Anticommutators of three-fermion operators for the Hubbard model on an infinite decorated chain of three sites per cell

The number of electrons is free. h is the hopping below for each spin, plus U(n↑ − ½)(n↓ − ½) on each site of one cell. H is the sum of h over all shifts of the site numbers by multiples of 3. Enclose the ground-state energy per cell, e₀, for
  (a) the hopping (−4c₁†c₂ − 2c₁†c₃ − c₁†c₅ − 4c₂†c₅ − c₂†c₆ − 4c₃†c₄ + h.c.), with U = 8, 16, 8 site by site
  (b) the hopping (−c₁†c₂ − 4c₁†c₃ − 3c₁†c₅ − 4c₂†c₅ − 3c₂†c₆ − 3c₃†c₄ + h.c.), with U = 8
  (c) the hopping (−c₁†c₂ − c₁†c₃ − 4c₁†c₅ − c₂†c₅ − 2c₂†c₆ − c₃†c₄ + h.c.), with U = 24
  (d) the hopping (−4c₁†c₂ − c₁†c₃ − c₁†c₅ − c₂†c₅ − 3c₂†c₆ − c₃†c₄ + h.c.), with U = 8

Bounds are rounded outwards (lower ones down, upper ones up). Percentages come from the rounded numbers as printed.

(a) For the annihilator χ of one site and spin, let ζ = 2n − 1 for the opposite spin there. Let η be (U/8)ζχ plus each neighbour's annihilator times a share of that bond's hopping. Then η†η + ηη† is the number r², the sum of the squared coefficients. With A = rχ + η and B = rχ − η, A†A + BB† = 2r(r + K), where K is the site's shares of the bonds plus half its interaction. So K ≥ −r. Take, for one translate of each site,
  at c₄, η = ζc₄ − (5/2)c₃ − 2c₅ − (3/2)c₆ − (1/2)c₈, r² = 1 + 25/4 + 4 + 9/4 + 1/4 = 55/4
  at c₅, η = 2ζc₅ − (1/2)c₁ − 2c₂ − 2c₄ − 2c₈ − (1/2)c₉, r² = 4 + 1/4 + 4 + 4 + 4 + 1/4 = 33/2
  at c₆, η = ζc₆ − (1/2)c₂ − (1/2)c₄ − (3/2)c₇, r² = 1 + 1/4 + 1/4 + 9/4 = 15/4
Each bond's two shares add up to its hopping, so H is the sum of the K over sites and spins, and e₀ ≥ −2(√55/2 + √66/2 + √15/2) = −√15 − √55 − √66 ≥ −19.4133.

For an upper bound, use a product of dimers, between which hopping has mean 0. A dimer with hopping t and repulsions U and U′ has the ground-state energy −√(4t² + (U + U′)²/16), and a lone electron has −U/4. Take the dimers 3–4, 5–8 and 6–7, repeated every six sites. Averaging over two cells, e₀ ≤ (−√(64 + 16) − √(64 + 64) − √(64 + 16))/2 = −4√2 − 4√5 ≤ −14.6011.

Hence −19.4133 ≤ e₀ ≤ −14.6011, a gap of 73% of the trial energy's depth below the level of separate atoms (at −8).

(b) Take, for one translate of each site,
  at c₄, η = ζc₄ − (3/2)c₃ − (1/2)c₅ − 2c₆ − (3/2)c₈, r² = 1 + 9/4 + 1/4 + 4 + 9/4 = 39/4
  at c₅, η = ζc₅ − (3/2)c₁ − 2c₂ − (1/2)c₄ − 2c₈ − (3/2)c₉, r² = 1 + 9/4 + 4 + 1/4 + 4 + 9/4 = 55/4
  at c₆, η = ζc₆ − (3/2)c₂ − 2c₄ − (3/2)c₇, r² = 1 + 9/4 + 4 + 9/4 = 19/2
So e₀ ≥ −2(√39/2 + √55/2 + √38/2) = −√38 − √39 − √55 ≥ −19.8257.

Take the dimers 1–3, 4–6 and 5–8, repeated every six sites. Averaging over two cells, e₀ ≤ (−√(64 + 16) − √(64 + 16) − √(64 + 16))/2 = −6√5 ≤ −13.4164.

Hence −19.8257 ≤ e₀ ≤ −13.4164, a gap of 86% of the trial energy's depth below the level of separate atoms (at −6).

(c) Take, for one translate of each site,
  at c₄, η = 3ζc₄ − (1/2)c₃ − (1/2)c₅ − (1/2)c₆ − 2c₈, r² = 9 + 1/4 + 1/4 + 1/4 + 4 = 55/4
  at c₅, η = 3ζc₅ − 2c₁ − (1/2)c₂ − (1/2)c₄ − (1/2)c₈ − c₉, r² = 9 + 4 + 1/4 + 1/4 + 1/4 + 1 = 59/4
  at c₆, η = 3ζc₆ − c₂ − (1/2)c₄ − (1/2)c₇, r² = 9 + 1 + 1/4 + 1/4 = 21/2
So e₀ ≥ −2(√55/2 + √59/2 + √42/2) = −√42 − √55 − √59 ≥ −21.5781.

Take the dimer 1–5 in every cell, and one electron on each remaining site. Then e₀ ≤ −√(64 + 144) − 6 = −6 − 4√13 ≤ −20.4222.

Hence −21.5781 ≤ e₀ ≤ −20.4222, a gap of 48% of the trial energy's depth below the level of separate atoms (at −18).

(d) Take, for one translate of each site,
  at c₄, η = ζc₄ − (1/2)c₃ − (3/2)c₅ − (1/2)c₆ − (1/2)c₈, r² = 1 + 1/4 + 9/4 + 1/4 + 1/4 = 4
  at c₅, η = ζc₅ − (1/2)c₁ − (1/2)c₂ − (5/2)c₄ − (1/2)c₈ − 2c₉, r² = 1 + 1/4 + 1/4 + 25/4 + 1/4 + 4 = 12
  at c₆, η = ζc₆ − c₂ − (1/2)c₄ − (1/2)c₇, r² = 1 + 1 + 1/4 + 1/4 = 5/2
So e₀ ≥ −2(2 + 2√3 + √10/2) = −4 − 4√3 − √10 ≥ −14.0905.

Take the dimer 1–2 in every cell, and one electron on each remaining site. Then e₀ ≤ −√(64 + 16) − 2 = −2 − 4√5 ≤ −10.9442.

Hence −14.0905 ≤ e₀ ≤ −10.9442, a gap of 64% of the trial energy's depth below the level of separate atoms (at −6).